Ground-state phase diagram of the hard-core lattice gas on the compressed body-centred tetragonal lattice

The infinite compressed body-centred tetragonal lattice consists of the integer points (x, y, z) with all three coordinates even or all odd, with metric R² = 2x² + 2y² + z². Each site has an occupation n = 0 or 1, and H = Σ V nᵢnⱼ − Σ μ nᵢ, counting each pair once, with couplings labelled by symmetry class. No two particles may form a pair of class 1, 2 or 3.

class | R² | example | pairs per site
1 | 4 | (0,0,0) to (0,0,2) | 1
2 | 5 | (0,0,0) to (1,1,1) | 4
3 | 8 | (0,0,0) to (2,0,0) | 2
4 | 12 | (0,0,0) to (2,0,2) | 4
5 | 13 | (0,0,0) to (1,1,3) | 4
6 | 16 | (0,0,0) to (2,2,0), Δz = 0 | 2

Bound the ground-state energy per site, E₀, for all real V₄, V₅, V₆ and μ.

With spatial averages θ = ⟨n⟩ and P = ⟨nᵢnⱼ⟩, the energy per site is E = −μθ + 4V₄P₄ + 4V₅P₅ + 2V₆P₆. An inequality that holds in every state of a small cluster can be averaged over all the cluster's symmetry images. That makes it a linear constraint on these moments in any configuration, periodic or not. Below, a, b, c, … are the values on a cluster's sites, in order, and brackets give the classes of their pairs.

On the pair a (0,0,0), b (2,2,0) [in class 6], L₁ = ⟨a(1−b)⟩ = θ − P₆ ≥ 0.
On the tetrahedron a (0,0,0), b (2,0,0), c (1,−1,1), d (1,1,3) [ab, ac, bc excluded; cd in class 4; ad, bd in 5], the integer N = a+b+c−d has ⟨N⟩ = 2θ and ⟨N²⟩ = 4θ − 2P₄ − 4P₅, so N(N−1) ≥ 0 gives L₂ = θ − P₄ − 2P₅ ≥ 0.
On a (0,0,0), b (2,0,0), c (0,2,0), d (2,2,0), e (1,1,3) [ab, ac, bd, cd excluded; ae, be, ce, de in 5; ad, bc in 6], N = a+b+c+d−e has ⟨N⟩ = 3θ and ⟨N²⟩ = 5θ − 8P₅ + 4P₆, so N(N−1) ≥ 0 gives L₃ = θ − 4P₅ + 2P₆ ≥ 0.
On a (1,−1,−1), b (1,1,−1), c (0,0,0), d (2,0,0), e (1,−1,1), f (1,1,1), g (0,0,2), k (2,0,2) [ab, ac, ad, ae, bc, bd, bf, cd, ce, cf, cg, de, df, dk, ef, eg, ek, fg, fk, gk excluded; af, be, ck, dg in 4; ag, ak, bg, bk in 5], N = a+b+c+d+e+f+g+k has ⟨N⟩ = 8θ and ⟨N²⟩ = 8θ + 8P₄ + 8P₅, so (N−1)(N−2) ≥ 0 gives L₄ = 1 − 8θ + 4P₄ + 4P₅ ≥ 0.
On a (1,1,−1), b (0,0,0), c (2,0,0), d (0,2,0), e (2,2,0), f (1,−1,1), g (−1,1,1), k (3,1,1), l (1,3,1), m (0,0,2), o (2,0,2), p (0,2,2), r (2,2,2), s (1,1,3), add these lines, whose means follow the arrows:
  2(a + s) → 4θ
  −(af + ag + ak + al + fs + gs + ks + ls) → −8P₄
  −(am + ao + ap + ar + bs + cs + ds + es) → −8P₅
  fg + fk + gl + kl → 4P₆
Over 166 allowed states the least sum is 0, so L₅ = θ − 2P₄ − 2P₅ + P₆ ≥ 0.
On a (1,1,−1), b (0,0,0), c (2,0,0), d (0,2,0), e (2,2,0), f (1,−1,1), g (−1,1,1), k (1,1,1), l (3,1,1), m (1,3,1), o (0,0,2), p (2,0,2), r (0,2,2), s (2,2,2), t (1,1,3), add:
  −(a + b + c + d + e + f + g + l + m + o + p + r + s + t) − 2k → −16θ
  af + ag + al + am + bp + br + co + cs + do + ds + ep + er + ft + gt + lt + mt → 16P₄
  be + cd + fg + fl + gm + lm + os + pr → 8P₆
Over 167 allowed states the least sum is −2, so L₆ = 1 − 8θ + 8P₄ + 4P₆ ≥ 0.
On a (1,−1,−3), b (1,1,−3), c (0,0,−2), d (2,0,−2), e (0,−2,0), f (2,−2,0), g (0,0,0), k (2,0,0), l (0,2,0), m (2,2,0), o (−1,−1,1), p (1,−1,1), r (3,−1,1), s (−1,1,1), t (1,1,1), u (3,1,1), v (1,−1,3), w (1,1,3), β (0,0,4), γ (2,0,4), add:
  2(c + d + v + w) + a + b + β + γ → 12θ
  −(ce + ck + cl + df + dg + dm + ov + pw + rv + sw + tv + uw) → −12P₄
  −(ae + af + ag + ak + bg + bk + bl + bm + co + cp + cs + ct + dp + dr + dt + du + ev + fv + gv + gw + kv + kw + lw + mw + oβ + pβ + pγ + rγ + sβ + tβ + tγ + uγ) → −32P₅
  ek + fg + gm + kl + ot + ps + pu + rt → 8P₆
Over 1,815 allowed states the least sum is 0, so L₇ = 3θ − 3P₄ − 8P₅ + 2P₆ ≥ 0.
On a (−1,−1,−1), b (1,−1,−1), c (−1,1,−1), d (1,1,−1), e (−2,−2,0), f (0,−2,0), g (2,−2,0), k (−2,0,0), l (0,0,0), m (2,0,0), o (−2,2,0), p (0,2,0), r (2,2,0), s (−2,−2,2), t (0,−2,2), u (2,−2,2), v (−2,0,2), w (0,0,2), β (2,0,2), γ (−2,2,2), ζ (0,2,2), η (2,2,2), κ (−1,−1,3), ξ (1,−1,3), π (−1,1,3), ρ (1,1,3), add:
  2(l + w) + a + b + c + d + κ + ξ + π + ρ → 12θ
  −(fw + kw + lt + lv + lβ + lζ + mw + pw) → −8P₄
  −(as + at + av + bt + bu + bβ + cv + cγ + cζ + dβ + dζ + dη + eκ + fκ + fξ + gξ + kκ + kπ + mξ + mρ + oπ + pπ + pρ + rρ) − 2(aw + bw + cw + dw + lκ + lξ + lπ + lρ) → −40P₅
  el + fk + fm + gl + kp + lo + lr + mp + sw + tv + tβ + uw + vζ + wγ + wη + βζ → 16P₆
Over 9,327 allowed states the least sum is 0, so L₈ = 3θ − 2P₄ − 10P₅ + 4P₆ ≥ 0.
On a (0,0,−2), b (2,0,−2), c (1,−1,−1), d (1,1,−1), e (0,−2,0), f (2,−2,0), g (0,0,0), k (2,0,0), l (0,2,0), m (2,2,0), o (−1,−1,1), p (1,−1,1), r (3,−1,1), s (−1,1,1), t (1,1,1), u (3,1,1), v (0,−2,2), w (2,−2,2), β (0,0,2), γ (2,0,2), ζ (0,2,2), η (2,2,2), κ (1,−1,3), ξ (1,1,3), π (0,0,4), ρ (2,0,4), add:
  a + b + c + d + e + f + l + m + v + w + ζ + η + κ + ξ + π + ρ − (g + k + o + r + s + u + β + γ) − 2(p + t) → 4θ
  −(eβ + fγ + gv + gζ + kw + kη + lβ + mγ) − 2(ew + fv + lη + mζ) → −16P₄
  −(ao + ap + as + at + bp + br + bt + bu + oπ + pπ + pρ + rρ + sπ + tπ + tρ + uρ) − 2(cv + cw + cβ + cγ + dβ + dγ + dζ + dη + eκ + fκ + gκ + gξ + kκ + kξ + lξ + mξ) → −48P₅
  3(ot + ps + pu + rt) + ek + fg + gm + kl + vγ + wβ + βη + γζ → 20P₆
  cs + cu + do + dr + oξ + rξ + sκ + uκ − (eγ + fβ + gw + gη + kv + kζ + lγ + mβ) → 0, in a further class 7, with R² = 20
  gr + gu + ko + ks + oγ + rβ + sγ + uβ − (er + fo + lu + ms + ow + rv + sη + uζ) → 0, in a further class 8, with R² = 21
Over 4,597 allowed states the least sum is −2, so L₉ = 1 + 2θ − 8P₄ − 24P₅ + 10P₆ ≥ 0.
On the sites of L₉, add:
  3(a + b + π + ρ) − 2(c + d + o + r + s + u + κ + ξ) − 3(g + k + β + γ) → −16θ
  co + cr + ds + du + oκ + rκ + sξ + uξ − (eβ + fγ + gv + gζ + kw + kη + lβ + mγ) − 2(ew + fv + lη + mζ) → −8P₄
  −(cβ + cγ + dβ + dγ + gκ + gξ + kκ + kξ) − 2(cv + cw + dζ + dη + eκ + fκ + lξ + mξ) − 3(ao + ap + as + at + bp + br + bt + bu + oπ + pπ + pρ + rρ + sπ + tπ + tρ + uρ) → −72P₅
  4(ot + ps + pu + rt) + 2(ek + fg + gm + kl + vγ + wβ + βη + γζ) → 32P₆
  cs + cu + do + dr + oξ + rξ + sκ + uκ − (eγ + fβ + gw + gη + kv + kζ + lγ + mβ) → 0, in class 7
  cl + cm + de + df + gr + gu + ko + ks + oγ + rβ + sγ + uβ + vξ + wξ + ζκ + ηκ − 2(et + ft + lp + mp + pζ + pη + tv + tw) → 0, in class 8
Over 4,597 allowed states the least sum is −6, so L₁₀ = 3 − 8θ − 4P₄ − 36P₅ + 16P₆ ≥ 0.

These, with the obvious P₄ ≥ 0, P₅ ≥ 0 and P₆ ≥ 0, enclose a polytope with 12 vertices. As E is linear, its least value at a vertex bounds E₀ from below.

vertex | k with Lₖ = 0 | θ | P₄ | P₅ | P₆ | E
I | 1, 2, 3, 5, 7, 8 | 0 | 0 | 0 | 0 | 0
II | 1, 2, 4, 5 | 1/4 | 1/4 | 0 | 1/4 | (4V₄ + 2V₆ − μ)/4
III | 4, 5 | 1/6 | 1/12 | 0 | 0 | (2V₄ − μ)/6
IV | 3, 4, 5, 6, 8, 9, 10 | 1/6 | 1/24 | 1/24 | 0 | (V₄ + V₅ − μ)/6
V | 1, 2, 4 | 1/6 | 0 | 1/12 | 1/6 | (2V₅ + 2V₆ − μ)/6
VI | 2, 3, 4, 6, 7, 8, 10 | 1/6 | 0 | 1/12 | 1/12 | (2V₅ + V₆ − μ)/6
VII | 3, 6 | 1/8 | 0 | 1/32 | 0 | (V₅ − μ)/8
VIII | 1, 4 | 1/8 | 0 | 0 | 1/8 | (2V₆ − μ)/8
IX | 4, 6 | 1/8 | 0 | 0 | 0 | −μ/8
X | 2, 4, 5, 7, 9, 10 | 3/16 | 1/16 | 1/16 | 1/16 | (4V₄ + 4V₅ + 2V₆ − 3μ)/16
XI | 7, 8, 9, 10 | 37/218 | 9/218 | 25/436 | 4/109 | (36V₄ + 50V₅ + 16V₆ − 37μ)/218
XII | 5, 7, 8, 9 | 1/6 | 1/22 | 7/132 | 1/33 | (12V₄ + 14V₅ + 4V₆ − 11μ)/66

Periodic structures realize these:
I: the empty lattice.
II: particles only where x + y + z ≡ 0 mod 4 (4-site cell, space group I4/mmm).
III: particles only where 3x + 2y + 3z ≡ 0 mod 12 (6-site cell, space group C2/m).
IV: particles only where x − 4y + z ≡ 0 mod 12 (6-site cell, space group P-1).
V: particles only where 3x + 3y + 2z ≡ 0 mod 12 (6-site cell, space group Cmmm).
VI: particles only where x − y − 4z ≡ 0 mod 12 (6-site cell, space group C2/m).
VII: particles only where 5x + y − 2z ≡ 0 mod 16 (8-site cell, space group C2/m).
VIII: particles only where 2x + 2y + z ≡ 0 mod 8 (8-site cell, space group I4/mmm).
IX: particles only at (0,0,0), with periods (0,0,4), (2,2,2), (2,−2,2) (8-site cell, space group I4/mmm).
X: particles only at (0,0,0), (3,1,1), (1,3,1), (−2,2,2), (1,1,3), (3,3,3), with periods (4,0,4), (0,4,4), (0,4,−4) (32-site cell, space group I4₁/amd).

No structure was found for XI or XII, so the bounds do not meet everywhere. At μ = −4, V₄ = −1, V₅ = −3, V₆ = 2, for example, XII and I give −1/33 ≤ E₀ ≤ 0, a gap of 3.0% of the range of the realized vertices' energies, 0 to 1. A realized vertex is a ground state wherever no adjacent vertex (in brackets) is lower, for example:
VIII: μ ≥ 2V₆ (I), 8V₄ + 2V₆ ≥ μ (II), 8V₅ + 2V₆ ≥ μ (V), V₆ ≤ 0 (IX).
IX: μ ≥ 0 (I), 8V₄ ≥ μ (III), 4V₄ + 4V₅ ≥ μ (IV), 8V₅ + 4V₆ ≥ μ (VI), V₅ ≥ 0 (VII), V₆ ≥ 0 (VIII).
X: 3μ ≥ 4V₄ + 4V₅ + 2V₆ (I), 12V₄ + 6V₆ ≥ 4V₅ + μ (II), μ ≥ 4V₄ + 4V₅ + 6V₆ (IV), 4V₅ + 2V₆ + μ ≥ 12V₄ (VI), 31μ ≥ 148V₄ + 36V₅ + 90V₆ (XI), 11μ ≥ 36V₄ + 20V₅ + 34V₆ (XII).

The last table starts from the box in which each moment has its own range, and admits the Lₖ by cluster size. It counts the region's vertices and those that a structure realizes. The searches whose results were kept took 3 s.

inequalities | vertices | realized | relative volume
none | 16 | 1 | 25600
up to 2 sites | 12 | 1 | 12800
up to 4 sites | 7 | 1 | 1600
up to 5 sites | 9 | 1 | 1530
up to 8 sites | 9 | 6 | 1.45
up to 14 sites | 10 | 8 | 1.01
up to 15 sites | 10 | 9 | 1.003
up to 20 sites | 11 | 10 | 1.001
up to 26 sites | 12 | 10 | 1.000